A ferromagnet with one antiferromagnetic bond on a graph of seven sites and twelve bonds

For spins ½, Dᵢⱼ = 1/4 − Sᵢ·Sⱼ projects a pair on its singlet. Up to which K is the polarized state, of energy 0, a ground state?
  (a) H = 3D₁₂ + 2D₁₃ + 2D₁₄ + D₂₅ + D₂₆ + 3D₃₄ + D₃₅ + D₃₆ + D₄₅ + D₄₆ + 2D₆₇ − K·D₅₇
  (b) H = 2D₁₂ + D₁₃ + D₁₄ + 2D₂₅ + 2D₂₆ + 2D₃₄ + D₃₅ + D₃₆ + D₄₅ + D₄₆ + 2D₅₇ − K·D₆₇
  (c) H = 4D₁₂ + 4D₁₃ + 4D₁₄ + 4D₂₅ + 4D₂₆ + 4D₃₄ + D₃₅ + D₃₆ + D₄₅ + D₄₆ + D₆₇ − K·D₅₇
  (d) H = 4D₁₂ + 2D₁₃ + 2D₁₄ + 4D₂₅ + 2D₃₄ + D₃₅ + D₃₆ + D₄₅ + D₄₆ + 4D₅₇ + 4D₆₇ − K·D₂₆

Bounds are rounded outwards (lower ones down, upper ones up).

(a) By the octopus inequality of Caputo, Liggett and Richthammer, a star of positive couplings obeys Σᵢ JᵢDₖᵢ ≥ Σ JᵢJⱼDᵢⱼ/ΣJ, summed over the pairs of its ends, just as a star of conductances equals a mesh. Remove sites 1, 2, 3, 4 and 6 in turn:
  3D₁₂ + 2D₁₃ + 2D₁₄ ≥ (6/7)D₂₃ + (6/7)D₂₄ + (4/7)D₃₄, making (25/7)D₃₄
  (6/7)D₂₃ + (6/7)D₂₄ + D₂₅ + D₂₆ ≥ (18/91)D₃₄ + (3/13)D₃₅ + (3/13)D₃₆ + (3/13)D₄₅ + (3/13)D₄₆ + (7/26)D₅₆, making (49/13)D₃₄, (16/13)D₃₅, (16/13)D₃₆, (16/13)D₄₅ and (16/13)D₄₆
  (49/13)D₃₄ + (16/13)D₃₅ + (16/13)D₃₆ ≥ (784/1053)D₄₅ + (784/1053)D₄₆ + (256/1053)D₅₆, making (160/81)D₄₅, (160/81)D₄₆ and (83/162)D₅₆
  (160/81)D₄₅ + (160/81)D₄₆ ≥ (80/81)D₅₆, making (3/2)D₅₆
  (3/2)D₅₆ + 2D₆₇ ≥ (6/7)D₅₇
So H ≥ (6/7 − K)D₅₇, whatever the number of flipped spins.

One flipped spin with amplitudes cᵢ has 2⟨ψ|Dᵢⱼ|ψ⟩ = (cᵢ − cⱼ)². Take the network's voltages, in reverse order: c₅ = 7, c₇ = 0,
  c₆ = (4c₇ + 3c₅)/7 = 3
  c₄ = (c₅ + c₆)/2 = 5
  c₃ = (49c₄ + 16c₅ + 16c₆)/81 = 5
  c₂ = (7c₅ + 7c₆ + 6c₃ + 6c₄)/26 = 5
  c₁ = (3c₂ + 2c₃ + 2c₄)/7 = 5
Then 2⟨ψ|H|ψ⟩ = 2² + 2² + 2² + 2² + 2² + 2² + 2·3² − 7²K = 42 − 49K. The threshold is exactly K = 6/7 ≈ 0.8571.

Subtracting the mean of c leaves this unchanged, and makes the squared norm 158 − 30²/7 = 206/7. At K = 1, then, the ground-state energy is at least 6/7 − 1 = −1/7 ≥ −0.1429 and at most (42 − 49)/(2·(206/7)) = −49/412 ≤ −0.1189. Numerically (uncertified) it is −0.120.

(b) Remove sites 1, 2, 3, 4 and 5 in turn:
  2D₁₂ + D₁₃ + D₁₄ ≥ (1/2)D₂₃ + (1/2)D₂₄ + (1/4)D₃₄, making (9/4)D₃₄
  (1/2)D₂₃ + (1/2)D₂₄ + 2D₂₅ + 2D₂₆ ≥ (1/20)D₃₄ + (1/5)D₃₅ + (1/5)D₃₆ + (1/5)D₄₅ + (1/5)D₄₆ + (4/5)D₅₆, making (23/10)D₃₄, (6/5)D₃₅, (6/5)D₃₆, (6/5)D₄₅ and (6/5)D₄₆
  (23/10)D₃₄ + (6/5)D₃₅ + (6/5)D₃₆ ≥ (138/235)D₄₅ + (138/235)D₄₆ + (72/235)D₅₆, making (84/47)D₄₅, (84/47)D₄₆ and (52/47)D₅₆
  (84/47)D₄₅ + (84/47)D₄₆ ≥ (42/47)D₅₆, making 2D₅₆
  2D₅₆ + 2D₅₇ ≥ D₆₇
So H ≥ (1 − K)D₆₇.

The voltages are c₆ = 4, c₇ = 0,
  c₅ = (c₇ + c₆)/2 = 2
  c₄ = (c₅ + c₆)/2 = 3
  c₃ = (23c₄ + 12c₅ + 12c₆)/47 = 3
  c₂ = (4c₅ + 4c₆ + c₃ + c₄)/10 = 3
  c₁ = (2c₂ + c₃ + c₄)/4 = 3
Then 2⟨ψ|H|ψ⟩ = 2·1² + 2·1² + 1² + 1² + 1² + 1² + 2·2² − 4²K = 16 − 16K. The threshold is exactly K = 1.

The squared norm becomes 56 − 18²/7 = 68/7. At K = 2, then, the ground-state energy is at least 1 − 2 = −1 and at most (16 − 32)/(2·(68/7)) = −14/17 ≤ −0.8235. Numerically it is −0.870.

(c) Remove sites 1, 2, 3, 4 and 6 in turn:
  4D₁₂ + 4D₁₃ + 4D₁₄ ≥ (4/3)D₂₃ + (4/3)D₂₄ + (4/3)D₃₄, making (16/3)D₃₄
  (4/3)D₂₃ + (4/3)D₂₄ + 4D₂₅ + 4D₂₆ ≥ (1/6)D₃₄ + (1/2)D₃₅ + (1/2)D₃₆ + (1/2)D₄₅ + (1/2)D₄₆ + (3/2)D₅₆, making (11/2)D₃₄, (3/2)D₃₅, (3/2)D₃₆, (3/2)D₄₅ and (3/2)D₄₆
  (11/2)D₃₄ + (3/2)D₃₅ + (3/2)D₃₆ ≥ (33/34)D₄₅ + (33/34)D₄₆ + (9/34)D₅₆, making (42/17)D₄₅, (42/17)D₄₆ and (30/17)D₅₆
  (42/17)D₄₅ + (42/17)D₄₆ ≥ (21/17)D₅₆, making 3D₅₆
  3D₅₆ + D₆₇ ≥ (3/4)D₅₇
So H ≥ (3/4 − K)D₅₇.

The voltages are c₅ = 8, c₇ = 0,
  c₆ = (c₇ + 3c₅)/4 = 6
  c₄ = (c₅ + c₆)/2 = 7
  c₃ = (11c₄ + 3c₅ + 3c₆)/17 = 7
  c₂ = (3c₅ + 3c₆ + c₃ + c₄)/8 = 7
  c₁ = (c₂ + c₃ + c₄)/3 = 7
Then 2⟨ψ|H|ψ⟩ = 4·1² + 4·1² + 1² + 1² + 1² + 1² + 6² − 8²K = 48 − 64K. The threshold is exactly K = 3/4 = 0.75.

The squared norm becomes 296 − 42²/7 = 44. At K = 1, then, the ground-state energy is at least 3/4 − 1 = −1/4 = −0.25 and at most (48 − 64)/(2·44) = −2/11 ≤ −0.1818. Numerically it is −0.186.

(d) Remove sites 7, 1, 3, 4 and 5 in turn:
  4D₅₇ + 4D₆₇ ≥ 2D₅₆
  4D₁₂ + 2D₁₃ + 2D₁₄ ≥ D₂₃ + D₂₄ + (1/2)D₃₄, making (5/2)D₃₄
  D₂₃ + (5/2)D₃₄ + D₃₅ + D₃₆ ≥ (5/11)D₂₄ + (2/11)D₂₅ + (2/11)D₂₆ + (5/11)D₄₅ + (5/11)D₄₆ + (2/11)D₅₆, making (16/11)D₂₄, (46/11)D₂₅, (16/11)D₄₅, (16/11)D₄₆ and (24/11)D₅₆
  (16/11)D₂₄ + (16/11)D₄₅ + (16/11)D₄₆ ≥ (16/33)D₂₅ + (16/33)D₂₆ + (16/33)D₅₆, making (14/3)D₂₅, (2/3)D₂₆ and (8/3)D₅₆
  (14/3)D₂₅ + (8/3)D₅₆ ≥ (56/33)D₂₆, making (26/11)D₂₆
So H ≥ (26/11 − K)D₂₆.

The voltages are c₂ = 22, c₆ = 0,
  c₅ = (7c₂ + 4c₆)/11 = 14
  c₄ = (c₅ + c₆ + c₂)/3 = 12
  c₃ = (5c₄ + 2c₅ + 2c₆ + 2c₂)/11 = 12
  c₁ = (2c₂ + c₃ + c₄)/4 = 17
  c₇ = (c₅ + c₆)/2 = 7
Then 2⟨ψ|H|ψ⟩ = 4·5² + 2·5² + 2·5² + 4·8² + 2² + 12² + 2² + 12² + 4·7² + 4·7² − 22²K = 1144 − 484K. The threshold is exactly K = 26/11 ≈ 2.3636.

The squared norm becomes 1306 − 84²/7 = 298. At K = 3, then, the ground-state energy is at least 26/11 − 3 = −7/11 ≥ −0.6364 and at most (1144 − 1452)/(2·298) = −77/149 ≤ −0.5167. Numerically it is −0.528.